Branching on symmetry in a 2-RDM bound: 7 electrons in 6 orbitals of the radical [CH]=CSC#N with its C1–C2 bond stretched to 1.80 Å

The radical C₃H₂NS (SMILES [CH]=CSC#N, with its heavy atoms numbered from the left), with its C1–C2 bond stretched from 1.26 to 1.80 Å. We keep 7 electrons in 6 atom-centred combinations of ROHF/6-31G orbitals of the doublet, and freeze the other 36. They are 1 = sp(C1→C2), 2 = sp(C2→C1), 3 = p(C1), 4 = p(C2), 5 = p(S), 6 = sp(C1).

H = Σ h_pq E_pq + ½ Σ (pq|rs)(E_pq E_rs − δ_qr E_ps), where E_pq = a_p†a_q + b_p†b_q, and a and b annihilate up and down electrons. Our bounds are for this finite model, defined by these rounded integrals, with h_pq = h_qp, (pq|rs) = (qp|rs) = (rs|pq) and all others zero. All energies are in millihartree.
h11 = −2684, h22 = −2614, h33 = −2302, h44 = −2299, h55 = −1841, h66 = −2296, h12 = −263, h16 = −57, h26 = 28, h34 = −22, h35 = −10, h45 = −58
(11|11) = 750, (11|22) = 427, (11|33) = 569, (11|44) = 328, (11|55) = 170, (11|66) = 551, (22|22) = 741, (22|33) = 323, (22|44) = 568, (22|55) = 233, (22|66) = 309, (33|33) = 578, (33|44) = 269, (33|55) = 154, (33|66) = 517, (44|44) = 583, (44|55) = 240, (44|66) = 255, (55|55) = 468, (55|66) = 152, (66|66) = 594
(12|12) = 9, (13|13) = 65, (14|14) = 2, (16|16) = 55, (23|23) = 2, (24|24) = 64, (25|25) = 1, (26|26) = 3, (34|34) = 4, (36|36) = 35, (45|45) = 2, (46|46) = 1, (56|56) = 1
(11|12) = −3, (11|16) = −3, (11|26) = 3, (11|34) = −11, (11|35) = 5, (11|45) = −2, (22|12) = −4, (22|16) = −4, (22|26) = −9, (22|34) = −11, (22|35) = 2, (22|45) = −4, (33|12) = −7, (33|16) = −1, (33|26) = 8, (33|34) = −14, (33|35) = 5, (33|45) = −1, (44|12) = −9, (44|26) = −6, (44|34) = −14, (44|35) = 2, (44|45) = −1, (55|12) = −3, (55|16) = −5, (55|26) = −10, (55|34) = −2, (55|45) = −2, (66|12) = −9, (66|16) = 19, (66|26) = 12, (66|34) = −13, (66|35) = 4, (66|45) = −1
(12|26) = −1, (12|34) = 4, (13|14) = 3, (13|15) = 1, (13|23) = 2, (13|24) = 15, (13|25) = −1, (13|36) = 14, (13|46) = −1, (14|23) = 2, (14|24) = 3, (16|26) = 1, (16|34) = 1, (16|45) = −1, (23|24) = 3, (23|36) = 2, (24|25) = −3, (24|36) = 2, (24|46) = −2, (25|56) = −1, (26|34) = −1, (36|46) = −2

We want a narrow window on the energy E of the lowest doublet. Does symmetry help more than further positivity conditions? The variational 2-RDM (two-electron reduced density matrix) lower bound, or bootstrap, is a semidefinite program. Its unknowns are the one- and two-body moments (expectation values), and it minimizes ⟨H⟩ under conditions that the true state meets. The moments that it finds, the minimizer, need not be those of any state. They can be taken real, and averaged over spin rotations and the changes of orbitals' signs that leave H unchanged. For an open shell, averaging over rotations makes the program smaller but the bound weaker. We start with the sum rules ⟨N⟩ = 7, ⟨E_pq N⟩ = 7⟨E_pq⟩ and ⟨S²⟩ = ¾, and with ⟨O†O⟩ ≥ 0 for every O that removes two electrons (the P condition), adds two (Q) or moves one (G). Our plan from the start is to branch on a symmetry. In the first step we compare that with some cheap conditions, and then we set a target for the gap. At each later step we try further conditions, going on to larger ones, up to a limit, if none gains much. We shortlist them by their results, and from that list keep the cheapest that meets the target, or else the cheapest that gains at least half as much as the best.

For orbital 1, say, α1 = a1†a1, β1 = b1†b1, α1′ = 1 − α1, n1 = E11, q1 = n1 − 1, S1 is its spin, and s1 projects on single occupation. A configuration lists the number of electrons in each orbital. The upper bound comes from a trial state, here the lowest doublet eigenvector, at −10082.691. Its main configurations, with their weights rounded down, are 111121 48.9%, 021121 15.1%, 201121 12.6%, 110221 5.6%, 200221 3.7%, 112021 3.5%. Numbers are computed in floating point unless they are called proved. Proved bounds are rounded outwards. Unproved energies and gains can be off by 1 in their last digit, as we round them so that they add up. Working uses the printed numbers, an expectation value given without working uses the unrounded moments, and a 0 may be a small number rounded.

Step 1. P, Q and G give −10094.750, which leaves a gap of 12.059. We show a few of the moments, rounded, in units of 10⁻³. We mostly pick ones that differ a lot from the trial state's, or that a test below depends on.
moment | meaning | trial state | minimizer
S1·S2 | spin correlation of sp(C1→C2) and sp(C2→C1) | −439 | −462
S1·S6 | spin correlation of sp(C1→C2) and sp(C1) | 47 | 72
S2·S6 | spin correlation of sp(C2→C1) and sp(C1) | −52 | −62
S3·S4 | spin correlation of p(C1) and p(C2) | −525 | −545
S3·S6 | spin correlation of p(C1) and sp(C1) | 150 | 175
E31² | a pair from sp(C1→C2) to p(C1) | −13 | −29
E42² | a pair from sp(C2→C1) to p(C2) | −13 | −28
Against the trial state, the minimizer changes the terms of H that move no electrons by −17.06. Among the others, it saves most on moving a pair from sp(C1→C2) to p(C1) (−1.02), then a pair from sp(C2→C1) to p(C2) (−0.96).

To find the numbered tests, we scan thousands of simple inequalities at the minimizer, and pick a few that it breaks, favouring short ones with a large estimated gain.

Erdahl's T1 condition is ⟨O†O + OO†⟩ ≥ 0 for any sum O of products of three annihilators. The three-body terms cancel.
(1) This tests the spins and occupations of sp(C1→C2), sp(C2→C1) and sp(C1) with the T1 operators u = a1a2b6, v = a1a6b6 and w = b1a2a6, writing (u,v) for ⟨u†v + vu†⟩.
(u,u) = ⟨α1α2β6 + α1′α2′β6′⟩ = ⟨¼ + ¼ q1q2 + ¼ q1q6 + ¼ q2q6 + ⅓ S1·S2 − ⅓ S1·S6 − ⅓ S2·S6⟩ = 250 + ¼(−357) + ¼(−11) + ¼(−11) + ⅓(−462) − ⅓(72) − ⅓(−62) ≈ −2.1, which is already impossible
(v,v) = ⟨α1α6β6 + α1′α6′β6′⟩ = ⟨½ − ½ s6 + ½ q1q6⟩ = 500 − ½(975) + ½(−11) = 7
(w,w) = ⟨β1α2α6 + β1′α2′α6′⟩ = ⟨¼ + ¼ q1q2 + ¼ q1q6 + ¼ q2q6 − ⅓ S1·S2 − ⅓ S1·S6 + ⅓ S2·S6⟩ = 250 + ¼(−357) + ¼(−11) + ¼(−11) − ⅓(−462) − ⅓(72) + ⅓(−62) ≈ 265
(u,v) = ⟨−a6†a2 + a6†a2α1 + a6†a2β6⟩ = ⟨−⅓ E62 + ½ E62n6 + ⅙ E62q1 − ⅙ E12E61⟩ = −⅓(−82) + ½(31) + ⅙(−54) − ⅙(157) ≈ 7.7
(u,w) = ⟨−a1†b6†b1a6⟩ = ⟨⅔ S1·S6⟩ = ⅔(72) = 48
(v,w) = ⟨a1†b6†b1a2⟩ = ⟨⅙ E62 + ⅙ E62q1 + ⅓ E12E61⟩ = ⅙(−82) + ⅙(−54) + ⅓(157) ≈ 29.7
For O = 9u − 2v − w, (O,O) = 81(−2.1) + 4(7) + 265 − 36(7.7) − 18(48) + 4(29.7) = −899.5, which is impossible. The trial state gives 259.

T2 is like T1, but for products of a creator followed by two annihilators. T2′ extends T2 by letting each of its two squares add its own single annihilators, on any of the same orbitals, to O. Braces limit O to some orbitals. Three sets in braces give the orbitals for each of O's three factors. Doublet or quartet limits O to that spin. We can ask that a few orbitals have a positive reduced density matrix, with only the electron numbers and spins that the other orbitals can complete. Its higher moments are new unknowns, shared with any other condition on those orbitals.
A condition's cost is its number of Lagrange multipliers: one for an equation or inequality, and r(r + 1)/2 for each spin block with r rows, which makes 2034 for P, Q and G. Its least eigenvalue is that of its matrix at the current minimizer, in the moments' units, with a row for each distinct product of operators. Its gain is the rise in the bound when we add it and solve again. A density matrix has a row for each allowed state. Higher moments are chosen to make the least eigenvalue as large as possible, even where kept conditions share them.
To search for good orbitals for a type of condition, we estimate the gains of many choices, solve with up to three of the most promising, and list the best. Other candidates may just take the orbitals of a numbered test. In all we solve with 10 conditions, and list 5.
condition | cost | least eigenvalue | gain
quartet T2 on {1,2,4} | 45 | −4.0 | 0.278
density matrix of {1,2,6} | 104 | −1.7 | 1.488
quartet T1 | 210 | −4.4 | 1.292
T1 on {1,2,3,6} | 220 | −17 | 2.140
T2′ on {1,2,6}†{3}{4,5} | 321 | −24 | 1.327

Now consider symmetry. Every term of H changes the number of electrons in {1,2,6} by an even amount, so an eigenstate can be taken to have a definite parity there, which is that of the number of singly occupied orbitals.
{1,2,6} is odd in the trial state, which requires four inequalities. The minimizer does worst on 1 − s1 + s2 − s6 ≥ 0, with ⟨1 − s1 + s2 − s6⟩ = 1000 − 632 + 632 − 975 = 25, which passes this test.

We can add the density matrix of such a set with both parities, or branch: solve once with only its even states and once with only its odd ones, and take the lower of the two bounds.
orbitals | both parities | even | odd | gain
{1,2,6} | −10093.262 | −10005.697 | −10093.262 | 1.488
As planned, we branch on {1,2,6}, which gains less than the best of the conditions above, even though we put a low cap on their cost. The density matrix with both parities already gives 1.488 of that gain. Adding all of T1 instead would gain 8.561 at a cost of 2695. The even branch is already above the trial state, so only the odd one needs more work, and its gap is 10.571. We set a target of 2. From now on, a density matrix keeps only the states that can occur in that branch.

Step 2. The unit is now 10⁻⁴.
moment | meaning | trial state | minimizer
S1·S4 | spin correlation of sp(C1→C2) and p(C2) | −713 | −853
S3·S4 | spin correlation of p(C1) and p(C2) | −5249 | −5455
S3·S6 | spin correlation of p(C1) and sp(C1) | 1503 | 1720
E31² | a pair from sp(C1→C2) to p(C1) | −130 | −312
E42² | a pair from sp(C2→C1) to p(C2) | −132 | −303

The negative eigenvalues of the whole T1 matrix, over spin orbitals, add up to −2159 in those units, with most weight on products of the orbitals 346 (26%), 123 (9%), 236 (9%) and 124 (8%). Those of T2 add up to −9917, led by 3†36 (6%), 6†34 (6%), 3†34 (4%) and 4†12 (4%).

(2) This tests the spins and occupations of p(C1), p(C2) and sp(C1) with the T2 operators u = a6†a3a4, v = b6†b3a4 and w = b6†a3b4.
(u,u) = ⟨α3α4α6′ + α3′α4′α6⟩ = ⟨¼ + ¼ q3q4 − ¼ q3q6 − ¼ q4q6 + ⅓ S3·S4 − ⅓ S3·S6 − ⅓ S4·S6⟩ = 318
(v,v) = ⟨β3α4β6′ + β3′α4′β6⟩ = ⟨¼ + ¼ q3q4 − ¼ q3q6 − ¼ q4q6 − ⅓ S3·S4 − ⅓ S3·S6 + ⅓ S4·S6⟩ = 2718
(w,w) = ⟨α3β4β6′ + α3′β4′β6⟩ = ⟨¼ + ¼ q3q4 − ¼ q3q6 − ¼ q4q6 − ⅓ S3·S4 + ⅓ S3·S6 − ⅓ S4·S6⟩ = 5101
(u,v) = ⟨a3†b6†b3a6⟩ = ⟨−⅔ S3·S6⟩ = −1146
(u,w) = ⟨a4†b6†b4a6⟩ = ⟨−⅔ S4·S6⟩ = 1237
(v,w) = ⟨−a3†b4†b3a4⟩ = ⟨⅔ S3·S4⟩ = −3637
For O = 4u + 3v + w, (O,O) = 16(318) + 9(2718) + 5101 + 24(−1146) + 8(1237) + 6(−3637) = −4779, which is impossible. The trial state gives 2062.

We solve with 17 conditions, and list 8.
condition | cost | least eigenvalue | gain
(2) with any coefficients | 6 | −188 | 0.762
doublet T2 on {1,2,6}†{4}{3,5} | 78 | −265 | 1.699
T2′ on {1,2} | 81 | 17 | 0.000
T1 on {6}{1,3}{2,4,5} | 99 | −249 | 2.259
density matrix of {3,4,6} | 99 | −28 | 1.076
T1 on {1,2,3,6} | 220 | −28 | 0.809
T2′ on {1,2,6}†{3,4}{3,4} | 259 | −252 | 2.129
quartet T2 on {1,2,3,4} | 300 | −65 | 1.046
We keep doublet T2 on {1,2,6}†{4}{3,5}, and the gap falls to 8.872.

Step 3.
moment | meaning | trial state | minimizer
S1·S2 | spin correlation of sp(C1→C2) and sp(C2→C1) | −4393 | −4545
S1·S4 | spin correlation of sp(C1→C2) and p(C2) | −713 | −955
S2·S3 | spin correlation of sp(C2→C1) and p(C1) | −683 | −896
E31² | a pair from sp(C1→C2) to p(C1) | −130 | −347
E42² | a pair from sp(C2→C1) to p(C2) | −132 | −336

The negative eigenvalues of T1 add up to −2158, led by 124 (15%), 123 (13%), 126 (9%) and 346 (8%). Those of T2 add up to −9421, led by 4†12 (6%), 3†12 (5%), 1†14 (4%) and 2†12 (4%).

(3) This tests the amplitude for moving an electron from sp(C2→C1) to sp(C1) with the T2 operators u = b4†a1a2, v = b4†a1a6 and w = b1†a1a3.
(u,u) = ⟨α1α2β4′ + α1′α2′β4⟩ = ⟨¼ + ¼ q1q2 − ¼ q1q4 − ¼ q2q4 + ⅓ S1·S2 + ⅓ S1·S4 + ⅓ S2·S4⟩ = 25
(v,v) = ⟨α1β4′α6 + α1′β4α6′⟩ = ⟨¼ − ¼ q1q4 + ¼ q1q6 − ¼ q4q6 + ⅓ S1·S4 + ⅓ S1·S6 + ⅓ S4·S6⟩ = 1457
(w,w) = ⟨α1β1′α3 + α1′β1α3′⟩ = ⟨½ s1 + ⅔ S1·S3⟩ = 3617
(u,v) = ⟨a6†a2α1 − a6†a2β4⟩ = ⟨−⅙ E62 + ⅙ E62q1 − ⅓ E62q4 − ⅙ E12E61 − ⅙ E42E64⟩ = −296
(u,w) = ⟨−a3†b4†b1a2⟩ = ⟨−⅙ E31E42 − ⅓ E41E32⟩ = −349
(v,w) = ⟨−a6†b1†b4a3⟩ = ⟨−⅙ E13E64 − ⅓ E63E14⟩ = −65
For O = 11u + 2v + w, (O,O) = 121(25) + 4(1457) + 3617 + 44(−296) + 22(−349) + 4(−65) = −8492, which is impossible. The trial state gives 5947.

A triangle inequality says that the probabilities of an occupation pattern on three spin orbitals and of its opposite have a nonnegative sum.
We solve with 13 conditions, and list 6.
condition | cost | least eigenvalue | gain
(3) with any coefficients | 6 | −68 | 0.628
density matrix of {1,2,4} | 101 | −4.6 | 2.638
T1 on {1,2,3,6} | 220 | −34 | 1.145
doublet T2 on {3,4,5}†{1,2}{1,2,6} | 300 | −87 | 1.369
T1 on {1,4}{1,2,3}{1,2,6} | 345 | −76 | 2.103
all triangle inequalities | 440 | −3.2 | 0.002
The last addition has raised the gain of T1 on {1,2,3,6} from 0.809 to 1.145. We keep the density matrix of {1,2,4}, and the gap falls to 6.234.

Step 4.
moment | meaning | trial state | minimizer
S1·S6 | spin correlation of sp(C1→C2) and sp(C1) | 474 | 612
S2·S3 | spin correlation of sp(C2→C1) and p(C1) | −683 | −741
S2·S6 | spin correlation of sp(C2→C1) and sp(C1) | −522 | −700
E31² | a pair from sp(C1→C2) to p(C1) | −130 | −269
E42² | a pair from sp(C2→C1) to p(C2) | −132 | −211
Against the trial state, the minimizer changes the terms of H that move no electrons by −9.48. Among the others, it saves most on moving a pair from sp(C1→C2) to p(C1) (−0.91), then a pair from sp(C2→C1) to p(C2) (−0.50).

The negative eigenvalues of T1 add up to −1436, led by 346 (15%), 123 (12%), 126 (8%) and 124 (7%). Those of T2 add up to −5803, led by 4†12 (4%), 6†34 (4%), 6†12 (4%) and 3†36 (3%).

We solve with 21 conditions, and list 8.
condition | cost | least eigenvalue | gain
T2′ on {1,2} | 81 | 20 | 0.000
T1 on {3,4}{3,4}{1,2,6} | 84 | −121 | 0.484
density matrix of {1,2,3} | 101 | −1.5 | 0.357
T1 on {1,2,3,4} | 220 | −40 | 0.321
T2′ on {3,4}†{1,2}{1,2,6} | 372 | −47 | 0.258
T1 on {1,2,3}{2,4,6}{1,3,4,6} | 721 | −81 | 1.705
T1 on {1,2,3,4,6} | 875 | −139 | 1.955
T2′ on {1,2}†{1,3,4}{1,3,4,5} | 898 | −46 | 0.248
We keep T1 on {1,2,3}{2,4,6}{1,3,4,6}, and the gap falls to 4.529.

Step 5.
moment | meaning | trial state | minimizer
S1·S6 | spin correlation of sp(C1→C2) and sp(C1) | 474 | 584
S2·S6 | spin correlation of sp(C2→C1) and sp(C1) | −522 | −670
S4·S6 | spin correlation of p(C2) and sp(C1) | −1973 | −1904
E45 | an electron from p(S) to p(C2) | 1903 | 1983
E61 | an electron from sp(C1→C2) to sp(C1) | 1191 | 1206

The negative eigenvalues of T1 add up to −328, led by 346 (21%), 144 (13%), 233 (10%) and 344 (6%). Those of T2 add up to −1478, led by 6†34 (4%), 3†36 (4%), 4†12 (4%) and 3†44 (4%).

We solve with 19 conditions, and list 12.
condition | cost | least eigenvalue | gain
quartet T2 on {1,2,3,4} | 300 | 1.6 | 0.000
doublet T2 on {1,2,6}†{4,5}{3,4,5} | 300 | −28 | 0.167
density matrices of {1,2,3,6} and {1,2,4,6} | 464 | −3.4 | 1.698
T2′ on {1,2,3} | 606 | 8.8 | 0.000
T1 on {2,3,4}{1,2,4,6}{1,3,4,6} | 796 | −18 | 0.202
T1 on {1,2,3,4,6} | 875 | −22 | 0.250
T1 on {1,2,3,4,5} | 875 | −27 | 0.358
quartet T2 on {1,2,3,4,5,6}†{1,3,4,6}{2,3,4,6} | 1830 | −19 | 0.187
T1 on {2,4,5}{1,2,3,4}{1,3,4,5,6} | 1901 | −36 | 0.931
all of T1 | 2695 | −55 | 1.366
doublet T2 on {1,2,3,4}†{1,2,4,6}{1,2,3,4,6} | 4656 | −18 | 0.190
T2 on {1,2,3,4}†{1,2,3,4}{1,2,4,6} | 5098 | −18 | 0.169
The last addition has cut the gain of T1 on {1,2,3,4,6} from 1.955 to 0.250. We keep the density matrices of {1,2,3,6} and {1,2,4,6}, and the gap falls to 2.831.

Step 6.
moment | meaning | trial state | minimizer
q3 | excess electrons in p(C1) | −256 | −211
S3·S4 | spin correlation of p(C1) and p(C2) | −5249 | −5318
S4·S6 | spin correlation of p(C2) and sp(C1) | −1973 | −1904
E43 | an electron from p(C1) to p(C2) | 6941 | 6991
E45 | an electron from p(S) to p(C2) | 1903 | 1989

The negative eigenvalues of T1 add up to −278, led by 346 (28%), 233 (12%), 144 (12%) and 124 (5%). Those of T2 add up to −1183, led by 3†36 (7%), 6†34 (6%), 4†33 (5%) and 3†44 (5%).

We solve with 6 conditions, and list 3.
condition | cost | least eigenvalue | gain
all of T1 | 2695 | −60 | 0.986
T2′ on {1,3,4,6} | 2928 | −34 | 0.262
T2′ on {1,2,3,4,6}†{3,4}{2,3,5,6} | 4458 | −62 | 0.927
We keep all of T1, and the gap falls to 1.845.

That meets the target. Without branching, the same additions and the density matrix of {1,2,6} with both parities would leave 1.855. For comparison, the odd branch would leave 3.335 with all of T1 at a cost of 2695, or 0.899 with all of T2′ at a cost of 30201.

For the member of the multiplet with Sz = S, which S₊ annihilates, instead of the average over rotations, P, Q and G alone would cost 5772 and leave an energy gap of 5.288.

For the conditions that we kept, the Lagrange multipliers write H as a constant plus terms with nonnegative expectation values (a sum-of-squares certificate, too long to print). Rounding them and the trial state, checking in exact arithmetic and rounding the result outwards proves that the even branch is at least −10005.697, and that −10084.537 ≤ E ≤ −10082.690.
Evaluating the certificate in the trial state shows where the remaining gap is, rounded so as to add up: 0.309 in Q, 0.617 in G, 0.002 in the density matrix of {1,2,4}, 0.276 in the density matrices of {1,2,3,6} and {1,2,4,6} and 0.641 in all of T1. The other conditions have under 0.001 each.